Temple's bound or Lehmann's? Two empty orbitals and two lone pairs of formyl chloride with its O–C bond stretched to 2.50 Å

Formyl chloride (CHClO, SMILES O=CCl), with its O–C bond stretched from 1.18 to 2.50 Å. It lies in the xy plane. We keep 4 electrons in 4 localized RHF/cc-pVDZ orbitals, and freeze the other 28. Filled in the mean field: 1 = sp(C), 2 = pz(O). Empty: 3 = pz(C), 4 = p(O).
H = Σ h_pq E_pq + ½ Σ (pq|rs) (E_pq E_rs − δ_qr E_ps), where E_pq = a†_p↑ a_q↑ + a†_p↓ a_q↓. It is defined by these rounded integrals, in millihartree, with h_pq = h_qp and (pq|rs) = (qp|rs) = (rs|pq). Any others are small, and are set to zero.
h11 = −1696, h22 = −1837, h33 = −1291, h44 = −1837, h14 = −87, h23 = 13
(11|11) = 631, (11|22) = 265, (11|33) = 519, (11|44) = 306, (22|22) = 794, (22|33) = 199, (22|44) = 701, (33|33) = 572, (33|44) = 228, (44|44) = 765
(12|12) = 2, (13|13) = 72, (14|14) = 41, (23|23) = 1, (24|24) = 38, (34|34) = 4
(11|14) = −81, (11|23) = 8, (22|14) = 88, (22|23) = −25, (33|14) = −75, (33|23) = 10, (44|14) = 91, (44|23) = −20
(12|13) = 4, (12|24) = 7, (12|34) = −1, (13|24) = 1, (13|34) = −16, (14|23) = −6, (24|34) = −2

The aim is a narrow proved window on the lowest singlet level of one symmetry. The exact low levels and their states were computed first, by diagonalization. No proof relies on them, but they were used to pose the problem, and help to choose the symmetry, where to start, which bounds to try or keep and when to stop. A ket such as |udud⟩ is the normalized, spin-adapted configuration with those occupations n1, n2, …, where u and d are single electrons that raise and lower the running spin by ½ (Condon–Shortley phases, creators in orbital order). Numbers are shown rounded, so 0.00 need not be exactly zero, and bounds are rounded outwards. Any number whose inputs aren't all shown comes from unrounded values, and a list of the lowest or largest may stop within a tie.

Setting up
Every term of H conserves the parity of n2 + n3. E₁ ≤ E₂ ≤ … are the levels of H on the 12 singlet configurations of 4 electrons with n2 + n3 even.
Measure energies from ⟨udud|H|udud⟩ = −4513. The mean field of |udud⟩, F_pq = h_pq + Σ_r n_r [(pq|rr) − ½(pr|rq)], has F11 = −348, F22 = −295.5, F33 = −97.5, F44 = −261 and F14 = −64.5, with the rest at most 7.5 in size.
The lowest diagonal energies:
  |2200⟩ at −72, |2002⟩ at −15, |udud⟩ at 0, |uudd⟩ at 140, |2ud0⟩ at 318

A trial state for E₁
Let ψ be the normalized lowest state in a trial space of selected configurations, with the mean μ (an upper bound), the residual r = (H − μ)ψ and the variance σ² = |r|². Select |udud⟩. Then μ = 0.0 and σ² = 23000. Adding a configuration f, with residual r and Δ = H_ff − μ, should lower μ by the second-order gain √(Δ²/4 + r²) − Δ/2 ≈ r²/Δ. Each addition cancels its share of σ², but brings new residuals.
Candidates to add:
  |2200⟩: r = 5, Δ = −72, gain 72, share 0.1%
  |2ud0⟩ (p(O) → sp(C)): r = 130.8, Δ = 318, gain 47, share 74%
  |2002⟩: r = −3, Δ = −15, gain 16, share 0.04%
  |uudd⟩: r = 59, Δ = 140, gain 21.5, share 15%
  |0ud2⟩: r = −40, Δ = 492, gain 3.2, share 7%
Add |2ud0⟩, |uudd⟩ and |0ud2⟩, the best three of these for μ. Then μ = −113.28 and σ² = 1620. Choosing by gain gives μ = −110.9, σ² = 4610. If the first level is E and the second is at least β > μ, then ⟨(H − E)(H − β)⟩ ≥ 0 gives Temple's bound E ≥ μ − σ²/(β − μ), whose last term is the loss.

How many states to follow
The eigenvalues θ₁ ≤ θ₂ ≤ … of H in a trial space of selected configurations (Ritz values) bound the levels from above. Their unit vectors φ_k, with the largest coefficient positive, have residuals r_k = (H − θ_k)φ_k outside that space. Select |2200⟩, |2002⟩, |udud⟩, |uudd⟩, |u20d⟩, |2ud0⟩, |0ud2⟩ and |0022⟩. Their matrix's lower triangle:
  |2200⟩: −72
  |2002⟩: 38, −15
  |udud⟩: 5, −3, 0
  |uudd⟩: −12, −1.7, 58.9, 140
  |u20d⟩: 1.4, −9.9, 24, −27, 339
  |2ud0⟩: 0, −2.8, 130.8, −170.2, −11, 318
  |0ud2⟩: 0, 5.7, −40, 12, −13, 41, 492
  |0022⟩: 0, 72, 5, −12, 0, 0, −21, 498
The lowest Ritz values are −118.8, −90.6, −4.4, 128.7, 339.5 and 430.2, and |r₁|² = 1230. As no β can pass θ₂, Temple's bound for φ₁ must lose at least 1230/28 = 43. Lehmann's bound is Temple's for m states at once. If level m + 1 is at least β > θ_m, then levels 1 to m are at least the eigenvalues, in order, of the matrix L_kl = θ_k δ_kl − r_k·r_l/√((β − θ_k)(β − θ_l)).
Up to E₅, the exact levels have gaps of over 25 above E₂, E₃ and E₄. A proof was sought for each. To show Lehmann's bound, the gap above E₄ was picked, by comparing the results for two or more states, leaving out any that needed a longer proof. So follow four states.

A lower bound on E₅
A short sum of squares was tried first, without success. Gershgorin's theorem, with positive weights w, comes from a square (w_g c_f ± w_f c_g)² in the amplitudes of each two coupled configurations. Outside a chosen model space, it puts H above the diagonal matrix G_f = H_ff − R_f/w_f, with R_f = Σ |H_fg| w_g over the others outside. If the model space has m configurations, then by min-max level m + 1 is at least the lowest row G_f.
Take |udud⟩, |2200⟩, |2002⟩ and |uudd⟩ as the model space. Equal weights give:
  |2ud0⟩: 318 − (49 to |2020⟩ + 41 to |0ud2⟩ + 13 to |u02d⟩ + 17 to 2 others) = 198
  |u20d⟩: 339 − (244.7 to |0202⟩ + 22.6 to |0220⟩ + 13 to |0ud2⟩ + 12 to 2 others) = 46.7
  |u02d⟩: 735 − (427 to |2020⟩ + 184 to |0022⟩ + 13 to |2ud0⟩ + 22 to 3 others) = 89
The other five rows are at least 212. So E₅ ≥ 46. No weights can lift every row above a configuration's second-order energy, the lowest root of t = H_ff − Σ H_fg²/(H_gg − t), since each neighbour g needs w_g ≥ |H_fg| w_f/(H_gg − t). The lowest root, for |u20d⟩, is t = 339 − 245²/(1452 − t) − 23²/(417 − t) − 11²/(318 − t) − … = 280. The true limit for weights is 267 (computed), the lowest level outside the model space if every coupling is made negative. To reach a target t, start at w = 1 and keep raising each weight to the first whole number above R_f/(H_ff − t).
Take the target t = 260, which bisection finds to be the highest multiple of 10 that weights of up to 99 reach. Four rows fall short, the worst needing 120/58 = 2.1 for |2ud0⟩, 292/79 = 3.7 for |u20d⟩ and 646/475 = 1.4 for |u02d⟩. The weights settle at 17 for |u20d⟩; 13 for |2ud0⟩; 8 for |0022⟩; 7 for |u02d⟩; 6 for |0220⟩ and |0ud2⟩; 4 for |0202⟩; 3 for |2020⟩. For example:
  |2ud0⟩: 318 − (41·6 to |0ud2⟩ + 11·17 to |u20d⟩ + 273 to 3 others)/13 = 264
  |u20d⟩: 339 − (245·4 to |0202⟩ + 11·13 to |2ud0⟩ + 221 to 3 others)/17 = 260
So E₅ ≥ 260.

Trial states for E₁
Select |2200⟩, |2002⟩, |udud⟩, |uudd⟩, |u20d⟩, |2ud0⟩, |0ud2⟩ and |0022⟩, and follow four states. Then θ = (−118.8, −90.6, −4.4, 128.7) and |r|² = (1230, 5050, 3370, 217). Here φ₁ = 0.72|udud⟩ − 0.45|uudd⟩ − 0.40|2ud0⟩ − 0.28|2200⟩ + …; φ₂ = 0.82|2200⟩ − 0.47|2002⟩ + 0.24|udud⟩ − 0.14|2ud0⟩ + …; φ₃ = 0.86|2002⟩ + 0.49|2200⟩ − 0.12|0022⟩ + 0.06|udud⟩ + …; φ₄ = 0.75|uudd⟩ + 0.61|udud⟩ + 0.26|2ud0⟩ + 0.04|u20d⟩ + …. With β = 260, L11 = −118.84 − 1230/379 = −122.1, L22 = −90.56 − 5050/350.6 = −105.0, L33 = −4.39 − 3370/264.4 = −17.1, L44 = 128.72 − 217/131 = 127.1, L12 = 1710/√(379·350.6) = 4.7, L13 = 1340/√(379·264.4) = 4.2 and L23 = −1520/√(350.6·264.4) = −5.0. The other entries are no larger than the last three. Its eigenvalues give E₁ ≥ −123.6, E₂ ≥ −104.0, E₃ ≥ −16.8 and E₄ ≥ 127.1.

Result
Here φ₁ = 0.72|udud⟩ − 0.45|uudd⟩ − 0.40|2ud0⟩ − 0.28|2200⟩ + …; φ₂ = 0.82|2200⟩ − 0.47|2002⟩ + 0.24|udud⟩ − 0.14|2ud0⟩ + …; φ₃ = 0.86|2002⟩ + 0.49|2200⟩ − 0.12|0022⟩ + 0.06|udud⟩ + …; φ₄ = 0.75|uudd⟩ + 0.61|udud⟩ + 0.26|2ud0⟩ + 0.04|u20d⟩ + ….
So E₁ lies in [−123.6, −118.8], a window of 4.8. Also E₂ lies in [−104, −90.5], E₃ lies in [−16.8, −4.3] and E₄ lies in [127.1, 128.8]. Diagonalization gives E₁ = −120.4, E₂ = −99.37, E₃ = −9.6, E₄ = 128.39 and E₅ = 287 (computed). Even with the exact E₂ as β, Temple's bound for φ₁ would lose 1230/19.5 = 63.

A second case: 4 electrons in 4 orbitals of formyl chloride with its O–C bond stretched to 2.05 Å

Formyl chloride (CHClO, SMILES O=CCl), with its O–C bond stretched from 1.18 to 2.05 Å. We keep 4 electrons in 4 atom-centred combinations of RHF/cc-pVDZ orbitals, and freeze the other 28. They are 1 = p(O→C), 2 = sp(C→O), 3 = pz(O), 4 = pz(C).
Now H has these integrals:
h11 = −2000, h22 = −1797, h33 = −1939, h44 = −1370, h12 = −122, h34 = −23
(11|11) = 807, (11|22) = 337, (11|33) = 715, (11|44) = 255, (22|22) = 710, (22|33) = 306, (22|44) = 551, (33|33) = 783, (33|44) = 237, (44|44) = 572
(12|12) = 6, (13|13) = 41, (14|14) = 1, (23|23) = 1, (24|24) = 78, (34|34) = 1
(11|12) = −25, (11|34) = −4, (22|12) = 5, (22|34) = −2, (33|12) = −22, (33|34) = −6, (44|12) = 1, (44|34) = −6
(12|34) = 2, (13|23) = −1, (13|24) = 5, (14|23) = 1, (14|24) = 3, (23|24) = 3

The aim is a narrow proved window on the lowest singlet level of one symmetry. Again the exact levels and states were used to pose the problem, and help to choose the symmetry, where to start, which bounds to try or keep and when to stop.

Setting up
Every term of H conserves the parity of n3 + n4. E₁ ≤ E₂ ≤ … are the levels of H on the 12 singlet configurations of 4 electrons with n3 + n4 even.
Measure energies from ⟨udud|H|udud⟩ = −4758.5. The mean field of |udud⟩ has F11 = −313.5, F22 = −290.5, F33 = −311, F44 = −81, F12 = −154 and F34 = −36.5.
The lowest diagonal energies:
  |udud⟩ at 0, |0220⟩ at 1.5, |2200⟩ at 17.5, |uudd⟩ at 107, |ud20⟩ at 209.5, |20ud⟩ at 392.5

A trial state for E₁
Select |udud⟩. Then μ = 0.0 and σ² = 111000.
Candidates to add:
  |20ud⟩ (sp(C→O) → p(O→C)): r = −239, Δ = 392.5, gain 113, share 51%
  |ud20⟩: r = −52, Δ = 209.5, gain 12, share 2%
  |uudd⟩: r = 101, Δ = 107, gain 61, share 9%
  |02ud⟩ (p(O→C) → sp(C→O)): r = −196.6, Δ = 438.5, gain 75, share 35%
Add |20ud⟩, |uudd⟩ and |02ud⟩, the best three of these for μ. Then μ = −192.1 and σ² = 4590.

How many states to follow
Select |udud⟩, |0220⟩, |2200⟩, |20ud⟩, |uudd⟩, |02ud⟩, |ud20⟩ and |0022⟩. Their matrix's lower triangle:
  |udud⟩: 0
  |0220⟩: −1, 1.5
  |2200⟩: −6, 41, 17.5
  |20ud⟩: −239, 0, 4.2, 392.5
  |uudd⟩: 101.3, −8.7, −6.9, 4.9, 107
  |02ud⟩: −196.6, −51, 0, 6, −4.9, 438.5
  |ud20⟩: −51.6, −226.3, 1.4, −1, 3.7, 3, 209.5
  |0022⟩: −6, 78, 0, 0, −6.9, −4.2, 4.2, 441.5
The lowest Ritz values are −213.4, −142.1, 22.6 and 130.8, and |r₁|² = 10600. As no β can pass θ₂, Temple's bound for φ₁ must lose at least 10600/71 = 140.
Up to E₅, the exact levels have gaps of over 25 above E₁, E₂, E₃ and E₄. A proof was sought for each. To show Lehmann's bound, the gap above E₂ was picked, by comparing the results for two or more states, leaving out any that needed a longer proof. For comparison, first follow one state.

A lower bound on E₂
Take |udud⟩ as the model space. Equal weights give:
  |0220⟩: 1.5 − (226.274 to |ud20⟩ + 78 to |0022⟩ + 50.912 to |02ud⟩ + 56.66 to 4 others) = −410.35
  |2200⟩: 17.5 − (78 to |2002⟩ + 41 to |0220⟩ + 6.9 to |uudd⟩ + 12 to 5 others) = −120
  |ud20⟩: 209.5 − (269 to |2020⟩ + 226 to |0220⟩ + 4.2 to |0022⟩ + 10 to 5 others) = −300
The other eight rows are at least 19. So E₂ ≥ −411. The lowest root, for |0220⟩, is t = 1.5 − 226²/(209.5 − t) − 78²/(441.5 − t) − 41²/(17.5 − t) − … = −161. The true limit for weights is −178 (computed).
Take the target t = −180, which bisection finds to be the highest multiple of 5 that weights of up to 99 reach. Two rows fall short, needing 412/181.5 = 2.3 for |0220⟩ and 509/389.5 = 1.3 for |ud20⟩. The weights settle at 66 for |0220⟩; 45 for |ud20⟩; 16 for |2200⟩; 9 for |0022⟩ and |2020⟩; 6 for |02ud⟩; 4 for |uudd⟩ and |2002⟩; 2 for |20ud⟩ and |ud02⟩; 1 elsewhere. For example:
  |0220⟩: 1.5 − (226·45 to |ud20⟩ + 78·9 to |0022⟩ + 1051 to 5 others)/66 = −179
  |ud20⟩: 209.5 − (226·66 to |0220⟩ + 269·9 to |2020⟩ + 98 to 6 others)/45 = −178
So E₂ ≥ −180.

A trial state for E₁
Select |udud⟩, |0220⟩, |2200⟩, |20ud⟩, |uudd⟩, |02ud⟩, |ud20⟩ and |0022⟩. Then μ = −213.4 and σ² = 10600. Here ψ = 0.73|udud⟩ + 0.41|0220⟩ + 0.31|ud20⟩ + 0.29|20ud⟩ + 0.25|02ud⟩ − 0.23|uudd⟩ − 0.07|2200⟩ + …. With β = −180, E₁ ≥ −213.38 − 10640/33.38 = −533.
Now follow two states.

A lower bound on E₃
Take |udud⟩ and |0220⟩ as the model space. Equal weights give:
  |2200⟩: 17.5 − (78 to |2002⟩ + 6.9 to |uudd⟩ + 4.2 to |20ud⟩ + 7.7 to 4 others) = −79.3
  |uudd⟩: 107 − (8.7 to |2002⟩ + 6.9 to |2200⟩ + 6.9 to |0022⟩ + 20.6 to 6 others) = 64
  |ud20⟩: 209.5 − (269 to |2020⟩ + 4.2 to |0022⟩ + 3.7 to |uudd⟩ + 6.4 to 4 others) = −74
The other seven rows are at least 19. So E₃ ≥ −80. The lowest root, for |2002⟩, is t = 415.5 − 78²/(17.5 − t) − 209²/(669.5 − t) − 52²/(392.5 − t) − … = −0.4. The true limit for weights is −2 (computed).
Take the target t = −10, which bisection finds to be the highest multiple of 10 that weights of up to 40 reach. Two rows fall short, needing 97/27.5 = 3.5 for |2200⟩ and 283/219.5 = 1.3 for |ud20⟩. The weights settle at 13 for |2200⟩; 4 for |2002⟩; 2 for |uudd⟩, |ud20⟩ and |ud02⟩; 1 elsewhere. For example:
  |2200⟩: 17.5 − (78·4 to |2002⟩ + 6.9·2 to |uudd⟩ + 18 to 5 others)/13 = −9
  |2002⟩: 415.5 − (78·13 to |2200⟩ + 209·2 to |ud02⟩ + 118 to 5 others)/4 = 28
So E₃ ≥ −10.

Trial states for E₁
Select |udud⟩, |0220⟩, |2200⟩, |20ud⟩, |uudd⟩, |02ud⟩, |ud20⟩ and |0022⟩, and follow two states. Then θ = (−213.4, −142.1) and |r|² = (10600, 9650). Here φ₁ = 0.73|udud⟩ + 0.41|0220⟩ + 0.31|ud20⟩ + 0.29|20ud⟩ + …; φ₂ = 0.72|0220⟩ − 0.43|udud⟩ + 0.40|ud20⟩ − 0.19|2200⟩ + …. With β = −10, L11 = −213.38 − 10600/203 = −266, L22 = −142.1 − 9650/132 = −215 and L12 = −8300/√(203·132) = −51. Its eigenvalues give E₁ ≥ −298 and E₂ ≥ −184. From here, aim for a window of at most 10 on E₁.
Large residuals:
  |2020⟩: H_ff = 1248.5, r₁ = −94, r₂ = −0.40·269 + 0.19·52 + 0.72·6 − 0.43·3 + … = −95
  |2002⟩: H_ff = 415.5, r₁ = −0.29·52 − 0.067·78 + 0.23·8.7 − 0.045·41 + … = −21, r₂ = −10
  |ud02⟩: H_ff = 669.5, r₁ = −0.73·52 + 0.29·3 + 0.23·3.7 + 0.31 + … = −36, r₂ = 23
Add |2020⟩, the best one of these for the window on E₁. Then θ = (−220.4, −148.5) and |r|² = (1650, 749). With β = −10, L11 = −220.4 − 1650/210 = −228.3, L22 = −148.5 − 749/138.5 = −153.9 and L12 = 756/√(210·138.5) = 4.4. Its eigenvalues give E₁ ≥ −228.6 and E₂ ≥ −153.7. Instead, |2002⟩ gives θ = (−214.1, −142.3), |r|² = (10800, 9220), E₁ ≥ −295.5; |ud02⟩ gives θ = (−214.8, −142.7), |r|² = (9720, 9360), E₁ ≥ −297.2.

Result
Here φ₁ = 0.69|udud⟩ + 0.46|0220⟩ + 0.37|ud20⟩ + 0.27|20ud⟩ + …; φ₂ = 0.67|0220⟩ − 0.50|udud⟩ + 0.40|ud20⟩ − 0.21|20ud⟩ + ….
So E₁ lies in [−228.6, −220.4], a window of 8.2. Also E₂ lies in [−153.7, −148.5]. Diagonalization gives E₁ = −223.3, E₂ = −149.4 and E₃ = 5 (computed). Even with the exact E₂ as β, Temple's bound for φ₁ would lose 1650/71 = 23.